A relativistic kinetic energy with a cubic potential in three dimensions

(a) A particle in three dimensions has H = √(p² + M²) + V with M = 1 and V = r³/2 + r²/2 − r/2 (ħ = c = 1). Enclose its lowest energy E₀ with angular momentum ℓ = 3.
(b) As in (a), with V = r³/2 + r² − r/2.
(c) As in (a), with V = r³/2 + 2r² − r/2.

Bounds are rounded outwards (lower ones down, upper ones up), and Kato's constant is rounded down. Gaps and percentages come from the rounded numbers as printed.

(a) Writing ψ = r³Yf(r), with Y a spherical harmonic, makes f a radial function in 9 dimensions, on which |p| acts as it does there. As e^(−t|p|) preserves positivity, Barta's |p| ≥ (|p|φ)/φ holds for φ > 0. On the Poisson kernel b(b² + r²)^(−5), and on its integral over b, |p| acts as −∂/∂b. By Cauchy–Schwarz, √(p² + M²) ≥ k|p| + M√(1 − k²) for 0 ≤ k ≤ 1.

Kato's inequality has the constant 9π/8 > 7/2 here, so |p| ≥ (7/2)/r. With k = 24/25 and U = V + (24/25)((7/2)/r),
  r(U − 15/4) = r⁴/2 + r³/2 − r²/2 − 15r/4 + 84/25 = r(r − 7/6)²(r/2 + 5/3) + (65/24)(r − 10/9)² + 199/12150 ≥ 0
so E₀ ≥ 15/4 + 7/25 = 403/100 = 4.03.

φ = (16/9 + r²)^(−4) gives |p| ≥ (32/3)/(16/9 + r²). With k = 24/25 and U = V + (24/25)((32/3)/(16/9 + r²)),
  (9r² + 16)(U − 103/25) = 9r⁵/2 + 9r⁴/2 + 7r³/2 − 727r²/25 − 8r + 656/25 = r(r − 7/6)²(9r²/2 + 15r + 259/8) + (5209/200)(r − 1)² + 173r/7200 + 39/200 ≥ 0
so E₀ ≥ 103/25 + 7/25 = 22/5 = 4.4.

φ = (49/25 + r²)^(−5) gives |p| ≥ (63/5 − 5r²/7)/(49/25 + r²). With k = 24/25 and U = V + (24/25)((63/5 − 5r²/7)/(49/25 + r²)),
  (25r² + 49)(U − 106/25) = 25r⁵/2 + 25r⁴/2 + 12r³ − 1381r²/14 − 49r/2 + 2366/25 = (r − 6/5)²(25r³/2 + 85r²/2 + 96r + 3819/70) + 16(r − 1)² + 69r/350 + 68/875 ≥ 0
so E₀ ≥ 106/25 + 7/25 = 113/25 = 4.52.

Upper bound. The state f = e^(−a²r²/2) has ⟨H⟩ ≤ √(9a²/2 + 1) + 64/(7√π·a³) + 9/(4a²) − 64/(35√π·a), by concavity of the root. That is least near a = 1.77, and a = 5/3 gives E₀ ≤ 3√6/2 + 1728/(875√π) + 81/100 − 192/(175√π) < 4.98.

So 4.52 ≤ E₀ ≤ 4.98, a gap of 12% of the height above M + min V (3.95). Numerically (uncertified) E₀ ≈ 4.859. On the same scale the lower bounds 4.03, 4.40 and 4.52 miss it by 21%, 12% and 8.6%, and the upper by 3.1%.

(b) Kato's inequality has the constant 9π/8 > 7/2 here, so |p| ≥ (7/2)/r. With k = 24/25 and U = V + (24/25)((7/2)/r),
  r(U − 13/3) = r⁴/2 + r³ − r²/2 − 13r/3 + 84/25 = r(r − 1)²(r/2 + 2) + 3(r − 19/18)² + 47/2700 ≥ 0
so E₀ ≥ 13/3 + 7/25 = 346/75 > 4.61.

φ = (36/25 + r²)^(−4) gives |p| ≥ (48/5)/(36/25 + r²). With k = 24/25 and U = V + (24/25)((48/5)/(36/25 + r²)),
  (25r² + 36)(U − 19/4) = 25r⁵/2 + 25r⁴ + 11r³/2 − 331r²/4 − 18r + 297/5 = r(r − 1)²(25r²/2 + 50r + 93) + (213/4)(r − 74/71)² + 552/355 ≥ 0
so E₀ ≥ 19/4 + 7/25 = 503/100 = 5.03.

φ = (36/25 + r²)^(−5) gives |p| ≥ (54/5 − 5r²/6)/(36/25 + r²). With k = 24/25 and U = V + (24/25)((54/5 − 5r²/6)/(36/25 + r²)),
  (25r² + 36)(U − 121/25) = 25r⁵/2 + 25r⁴ + 11r³/2 − 105r² − 18r + 2124/25 = (r − 11/10)²(25r³/2 + 105r²/2 + 847r/8 + 302/5) + 4(r − 5/3)² + 251r/2400 + 1721/2250 ≥ 0
so E₀ ≥ 121/25 + 7/25 = 128/25 = 5.12.

Upper bound. The state f = e^(−a²r²/2) has ⟨H⟩ ≤ √(9a²/2 + 1) + 64/(7√π·a³) + 9/(2a²) − 64/(35√π·a), by concavity of the root. That is least near a = 1.94, and a = 2 gives E₀ ≤ √19 + 8/(7√π) + 9/8 − 32/(35√π) < 5.62.

So 5.12 ≤ E₀ ≤ 5.62, a gap of 11% of the height above M + min V (4.56). Numerically (uncertified) E₀ ≈ 5.502. On the same scale the lower bounds 4.61, 5.03 and 5.12 miss it by 20%, 10% and 8.4%, and the upper by 2.6%.

(c) Kato's inequality has the constant 9π/8 > 7/2 here, so |p| ≥ (7/2)/r. With k = 24/25 and U = V + (24/25)((7/2)/r),
  r(U − 21/4) = r⁴/2 + 2r³ − r²/2 − 21r/4 + 84/25 = (1/2)(r² + 2r − 31/12)² + (1/12)(r − 1/2)² + 17/7200 ≥ 0
so E₀ ≥ 21/4 + 7/25 = 553/100 = 5.53.

φ = (81/100 + r²)^(−4) gives |p| ≥ (36/5)/(81/100 + r²). With k = 24/25 and U = V + (24/25)((36/5)/(81/100 + r²)),
  (100r² + 81)(U − 144/25) = 50r⁵ + 200r⁴ − 19r³/2 − 414r² − 81r/2 + 5616/25 = (r − 9/10)²(50r³ + 290r² + 472r + 7623/130) + (9234/65)(r − 67/60)² ≥ 0
so E₀ ≥ 144/25 + 7/25 = 151/25 = 6.04.

φ = (49/36 + r²)^(−5) gives |p| ≥ (21/2 − 6r²/7)/(49/36 + r²). With k = 24/25 and U = V + (24/25)((21/2 − 6r²/7)/(49/36 + r²)),
  (36r² + 49)(U − 117/20) = 18r⁵ + 72r⁴ + 13r³/2 − 24889r²/175 − 49r/2 + 7623/100 = (r − 9/10)²(18r³ + 522r²/5 + 1610r/9 + 847/9) + 214r³/225 + 17357r²/15750 ≥ 0
so E₀ ≥ 117/20 + 7/25 = 613/100 = 6.13.

Upper bound. The state f = e^(−a²r²/2) has ⟨H⟩ ≤ √(9a²/2 + 1) + 64/(7√π·a³) + 9/a² − 64/(35√π·a), by concavity of the root. That is least near a = 2.22, and a = 7/3 gives E₀ ≤ √102/2 + 1728/(2401√π) + 81/49 − 192/(245√π) < 6.67.

So 6.13 ≤ E₀ ≤ 6.67, a gap of 9.7% of the height above M + min V (5.56). Numerically (uncertified) E₀ ≈ 6.525. On the same scale the lower bounds 5.53, 6.04 and 6.13 miss it by 18%, 8.7% and 7.1%, and the upper by 2.6%.